Matching powers in a factorization for a sextic potential in two dimensions

(a) A particle in two dimensions has H = −∇² + V with V = 4r⁶ + 8r⁴ − 23r²/2 (ħ²/2m = 1). E₀ is its lowest energy with angular momentum ℓ = 2. Choose the factorization so as to cancel as much of V as possible. Does it give E₀ exactly?
(b) As in (a), with V = 4r⁶ + 8r⁴ − 21r²/2.

Bounds are rounded outwards (lower ones down, upper ones up). Gaps and percentages come from the rounded numbers as printed.

(a) Writing ψ = r²e^(2iθ)f(r) makes f a radial function in 6 dimensions, with ∇²f = f″ + 5f′/r and weight r⁵.

For real W(r), integrating ‖f′ + Wf‖² by parts gives H = A†A + U, with A = d/dr + W and U = V + div W − W², where div W = W′ + 5W/r (it is enough to treat f that vanish near r = 0). As A†A ≥ 0, E₀ ≥ inf U, and a number lies under U if the difference can be written with no negative term. Take W = ar³ + br, and cancel the coefficients in U of
  r⁶: 4 − a² = 0, take a = 2
  r⁴: 8 − 2ab = 8 − 4b = 0, so b = 2

With W = 2r³ + 2r,
  div W = 16r² + 12 and W² = 4r⁶ + 8r⁴ + 4r²
  U = r²/2 + 12
  U − 12 = r²/2 ≥ 0
so E₀ ≥ 12, though not with equality, as U isn't constant.

It pays to cancel less. For W = 59r³/30 + 31r/15,
  div W = 236r²/15 + 62/5 and W² = 3481r⁶/900 + 1829r⁴/225 + 961r²/225
  U = 119r⁶/900 − 29r⁴/225 − 17r²/450 + 62/5
  U − 6177/500 = 119r⁶/900 − 29r⁴/225 − 17r²/450 + 23/500 = (r² − 4/5)²(119r²/900 + 29/500) + (37/1500)(r² − 3/5)² ≥ 0
so E₀ ≥ 6177/500 = 12.354.

Upper bound. The mean energy of any trial state is at least E₀. The state f = e^(−ar²/2) has ⟨rⁿ⁺²⟩/⟨rⁿ⟩ = (n + 6)/(2a), and kinetic energy 3a. So ⟨H⟩ = 3a + 240/a³ + 96/a² − 69/(2a), which has a minimum near a = 4.18, and a = 4 gives E₀ ≤ 12 + 15/4 + 6 − 69/8 = 105/8 = 13.125.

A more flexible state does better. Take f = (1 + 5r²)φ with φ = e^(−3r²), so that f′/φ = 4r − 30r³. Averaging over the normalized φ², ⟨rⁿ⁺²⟩/⟨rⁿ⟩ = (n + 6)/12, so ⟨r²⟩ = 1/2, ⟨r⁴⟩ = 1/3, ⟨r⁶⟩ = 5/18, ⟨r⁸⟩ = 5/18 and ⟨r¹⁰⟩ = 35/108. Then
  norm = ⟨25r⁴ + 10r² + 1⟩ = 25/3 + 5 + 1 = 43/3
  kinetic = ⟨900r⁶ − 240r⁴ + 16r²⟩ = 250 − 80 + 8 = 178
  potential = ⟨100r¹⁰ + 240r⁸ − 407r⁶/2 − 107r⁴ − 23r²/2⟩ = 875/27 + 200/3 − 2035/36 − 107/3 − 23/4 = 61/54
and E₀ ≤ (178 + 61/54)/(43/3) = 9673/774 < 12.498.

So 12.354 ≤ E₀ ≤ 12.498, a gap of 0.92% of the height above the bottom of the well (15.6). Numerically (uncertified) E₀ ≈ 12.3834. On the same scale the lower bounds 12.000 and 12.354 miss it by 2.5% and 0.19%, and the upper bounds 13.125 and 12.498 by 4.8% and 0.73%.

(b) Take W = ar³ + br, and cancel the coefficients in U of
  r⁶: 4 − a² = 0, take a = 2
  r⁴: 8 − 2ab = 8 − 4b = 0, so b = 2

With W = 2r³ + 2r,
  div W = 16r² + 12 and W² = 4r⁶ + 8r⁴ + 4r²
  U = 3r²/2 + 12
  U − 12 = 3r²/2 ≥ 0
so E₀ ≥ 12, though not with equality, as U isn't constant.

It pays to cancel less. For W = 31r³/16 + 35r/16,
  div W = 31r²/2 + 105/8 and W² = 961r⁶/256 + 1085r⁴/128 + 1225r²/256
  U = 63r⁶/256 − 61r⁴/128 + 55r²/256 + 105/8
  U − 839/64 = 63r⁶/256 − 61r⁴/128 + 55r²/256 + 1/64 = (r² − 1)²(63r²/256 + 1/64) ≥ 0
so E₀ ≥ 839/64 > 13.109.

Upper bound. The state f = e^(−ar²/2) has ⟨rⁿ⁺²⟩/⟨rⁿ⟩ = (n + 6)/(2a), and kinetic energy 3a. So ⟨H⟩ = 3a + 240/a³ + 96/a² − 63/(2a), which has a minimum near a = 4.24, and a = 4 gives E₀ ≤ 12 + 15/4 + 6 − 63/8 = 111/8 = 13.875.

A more flexible state does better. Take f = (1 + 4r²)φ with φ = e^(−3r²), so that f′/φ = 2r − 24r³. Averaging over the normalized φ², ⟨rⁿ⁺²⟩/⟨rⁿ⟩ = (n + 6)/12, so ⟨r²⟩ = 1/2, ⟨r⁴⟩ = 1/3, ⟨r⁶⟩ = 5/18, ⟨r⁸⟩ = 5/18 and ⟨r¹⁰⟩ = 35/108. Then
  norm = ⟨16r⁴ + 8r² + 1⟩ = 16/3 + 4 + 1 = 31/3
  kinetic = ⟨576r⁶ − 96r⁴ + 4r²⟩ = 160 − 32 + 2 = 130
  potential = ⟨64r¹⁰ + 160r⁸ − 100r⁶ − 76r⁴ − 21r²/2⟩ = 560/27 + 400/9 − 250/9 − 76/3 − 21/4 = 737/108
and E₀ ≤ (130 + 737/108)/(31/3) = 14777/1116 < 13.242.

So 13.109 ≤ E₀ ≤ 13.242, a gap of 0.84% of the height above the bottom of the well (15.9). Numerically (uncertified) E₀ ≈ 13.1409. On the same scale the lower bounds 12.000 and 13.109 miss it by 7.2% and 0.20%, and the upper bounds 13.875 and 13.242 by 4.6% and 0.64%.